Bounds on ground-state correlations in the Hubbard model on the stub chain at n = 2/3

Spin-½ electrons move on an infinite one-dimensional lattice with sites A, B and C in each cell. Each cell's bonds, with the far end's cell offset in brackets, are of two types:
  α (backbone): A–B, B–A(1), with t = 1
  β (stubs): A–C, with t = 2
Coordination numbers are 3 for A, 2 for B, and 1 for C.

  H = −Σ_bonds t T_ij + Σ_sites U d_i,

with T_ij = Σ_σ (c†_iσ c_jσ + h.c.), n_i = n_i↑ + n_i↓ and d_i = n_i↑ n_i↓. Here U = 4. There are n = 2/3 electrons per site, or 2 per cell, and e is the ground-state energy per site. What can be proved about ⟨d(C0)⟩ and ⟨T(A0,B0)⟩ and about other local means, in any ground state averaged over the translations and point symmetries of H? Sites are named by position, so B1 is site B of cell 1.

Bounds and proved ranges are rounded outwards (lower ends down, upper ends up), and a tiny safety margin can shift even round values. Percentages and ratios come from the printed numbers.

Averaging also over spin rotations changes none of the means bounded here. The state's expectation values (moments) have the given density, and obey four more kinds of constraint. Minimizing and maximizing a mean over all symmetric moments that do so is a semidefinite program, whose dual certifies the range.

Positivity: ⟨O†O⟩ ≥ 0 for every O on one bond, and for all linear combinations of the following. Operators are taken from windows: those of radius 0 to 3, counted in bonds, around the sites A0 B0 hold 2, 5, 8 and 11 sites. The largest supplies c_i; b_i. That of radius 1 supplies S_i; {n_i, n_i²}; c_i c_i; c†_i c_j; c_i c_j; ñ_i c_j; S_i c_j; c†_i c_j c_j; S_i S_j; S_i c_l; ñ_i c_l. Here a pair i, j is a bond; l is two bonds from i; ñ_i = n_i − 1; b_iσ = (2n_i,−σ − 1)c_iσ; S is the spin. Adjoints and all spin components are included. These involve 747 moments and give e ≥ −1.24615.

Energy: a ground state lies below every trial state. Uncorrelated sites, filled at random so as to minimize just the on-site terms, have energy 0. A Hartree–Fock state with no appreciable local spins and about equal densities on equivalent sites gives e ≤ −1.12199. Matrix-product states of bond dimension 16 and 40 give e ≤ −1.24002 and −1.24016. So the moments' energy is held below −1.24016.

Stationarity: ⟨[H, O]⟩ = 0 for every number-conserving O. A search among O of low degree gave 50 independent equations with no new moments, raising the bound to −1.24588. Of six simple examples, the three most violated without stationarity follow. We write P_ij = c†_i↑ c†_i↓ c_j↓ c_j↑ + h.c., X_ij = Σ_σ (c†_iσ c_jσ + h.c.) n_i,−σ, Y_ij = Σ_σ (c†_iσ c_jσ + h.c.)(n_i,−σ − n_j,−σ)², S_ij = ½ c†_i σ c_j + h.c. (σ being the Pauli matrices) and R_kij = c†_k↑ c†_k↓ (c_i↓ c_j↑ + c_j↓ c_i↑) + h.c.
O = Σ_σ c†_iσ c_jσ − h.c., with i = C0, j = A0, gives after merging equivalent terms
  −4⟨n(A0)⟩ + 4⟨n(C0)⟩ − 4⟨X(A0,C0)⟩ + 4⟨X(C0,A0)⟩ + 2⟨T(B0,C0)⟩ = 0.
From the best trial state's unrounded means these terms are about −3.38, 2.84, −2.45, 1.70 and 1.29, which cancel to two decimals. Without stationarity, the moments found at the lowest and highest ⟨d(C0)⟩ make it −0.58 and 0.65.
O = Σ_σ n_i,−σ c†_iσ c_jσ − h.c., with i = C0, j = A0, gives after merging equivalent terms
  8⟨d(C0)⟩ − 2⟨n(A0) n(C0)⟩ + 8⟨S(A0)·S(C0)⟩ + 4⟨P(A0,C0)⟩ − 2⟨X(A0,C0)⟩ + 2⟨X(C0,A0)⟩ + 2⟨Y(A0,C0)⟩ + 2⟨X(C0,B0)⟩ = 0.
From the best trial state's unrounded means these terms are about 0.461, −0.811, −2.354, 0.651, −1.224, 0.851, 2.061 and 0.365, which cancel to three decimals. Without stationarity, the moments found at the lowest and highest ⟨d(C0)⟩ make it −0.60 and 0.64.
O = Σ_σ n_i,−σ c†_iσ c_jσ − h.c., with i = A0, j = C0, gives after merging equivalent terms
  8⟨d(A0)⟩ − 2⟨n(A0) n(C0)⟩ + 8⟨S(A0)·S(C0)⟩ + 4⟨P(A0,C0)⟩ + 2⟨X(A0,C0)⟩ − 2⟨X(C0,A0)⟩ + 2⟨Y(A0,C0)⟩ − ⟨n(A0) T(B0,C0)⟩ + 4⟨S(A0)·S(B0,C0)⟩ + 2⟨R(A0,B0,C0)⟩ = 0.
From the best trial state's unrounded means these terms are about 0.9665, −0.8107, −2.3544, 0.6506, 1.2240, −0.8506, 2.0615, −0.3249, −1.1419 and 0.5799, which cancel to four decimals.

Stability: the state is a ground state of H − μN for some chemical potential μ, so ⟨O†[H − μN, O]⟩ ≥ 0. This is imposed for linear combinations of one-site operators from the window of radius 1. Since μ is unknown, they have to conserve N. For Hermitian O it is the sum rule ⟨[O, [H, O]]⟩ ≥ 0:
  O = d(C0) gives 2⟨X(C0,A0)⟩ ≥ 0;
  O = n(C0) gives 2⟨T(A0,C0)⟩ ≥ 0.

The table has the proved ranges as constraints are added, and then as some are weakened again.
constraints | ⟨d(C0)⟩ | ⟨T(A0,B0)⟩ | seconds
single bonds and energy | 0.0000 to 0.2669 | 0.6513 to 1.8284 | <0.1
positivity and energy | 0.0321 to 0.0787 | 0.7629 to 0.8838 | 3
+ stationarity | 0.0481 to 0.0599 | 0.8044 to 0.8393 | 3
+ stability | 0.0481 to 0.0599 | 0.8044 to 0.8393 | 3
all four, with the mean-field ceiling −1.12199 | 0.0240 to 0.0974 | 0.6143 to 0.9052 | 2
no energy ceiling | 0.0000 to 0.4347 | −0.0001 to 0.9786 | 2
no energy ceiling and no stability | 0.0000 to 0.5977 | −1.0138 to 0.9786 | 2
For ⟨d(C0)⟩, stationarity narrows the range by 75%. With no ceiling it is 37 times as wide, and there stability cuts 27% of the range. For ⟨T(A0,B0)⟩, stationarity narrows the range by 71%. With no ceiling it is 28 times as wide, and there stability cuts 51% of the range.

With all constraints, the proved ranges are these, beside uncertified values.
mean | bonds apart | proved range | best trial state | mean field
⟨n(A0)⟩ | 0 | 0.815 to 0.853 | 0.846 | 0.881
⟨n(C0)⟩ | 0 | 0.681 to 0.724 | 0.710 | 0.689
⟨n(B0)⟩ | 0 | 0.428 to 0.500 | 0.444 | 0.429
⟨d(C0)⟩ | 0 | 0.0481 to 0.0599 | 0.0576 | 0.1188
⟨d(A0)⟩ | 0 | 0.111 to 0.124 | 0.121 | 0.194
⟨d(B0)⟩ | 0 | 0.0120 to 0.0198 | 0.0152 | 0.0461
⟨T(A0,B0)⟩ | 1 | 0.8044 to 0.8393 | 0.8146 | 0.8603
⟨T(A0,C0)⟩ | 1 | 1.378 to 1.447 | 1.433 | 1.541
⟨S(A0)·S(C0)⟩ | 1 | −0.303 to −0.259 | −0.294 | −0.223
⟨S(A0)·S(B0)⟩ | 1 | −0.100 to −0.069 | −0.081 | −0.069
⟨S(B0)·S(B1)⟩ | 2 | −0.066 to 0.035 | −0.007 | −0.009
⟨n(A0) n(B0)⟩ | 1 | 0.281 to 0.336 | 0.300 | 0.286
⟨n(A0) n(C0)⟩ | 1 | 0.360 to 0.418 | 0.405 | 0.311
⟨n(B0) n(C0)⟩ | 2 | 0.252 to 0.304 | 0.273 | 0.238
⟨P(A0,C0)⟩ | 1 | 0.144 to 0.167 | 0.163 | 0.297
⟨P(A0,B0)⟩ | 1 | 0.030 to 0.049 | 0.040 | 0.093

The sign of the spin correlation is antiferromagnetic for ⟨S(A0)·S(C0)⟩ and ⟨S(A0)·S(B0)⟩, and left open for ⟨S(B0)·S(B1)⟩. The ranges prove, for instance, ⟨n(A0)⟩ > ⟨n(C0)⟩, ⟨n(A0)⟩ > ⟨n(B0)⟩, ⟨n(C0)⟩ > ⟨n(B0)⟩ and ⟨d(C0)⟩ > ⟨d(B0)⟩. They exclude the mean-field value of 11 of these means. The energy itself is known to 0.46% of the 1.24016 gained over the uncorrelated sites: −1.24588 ≤ e ≤ −1.24016.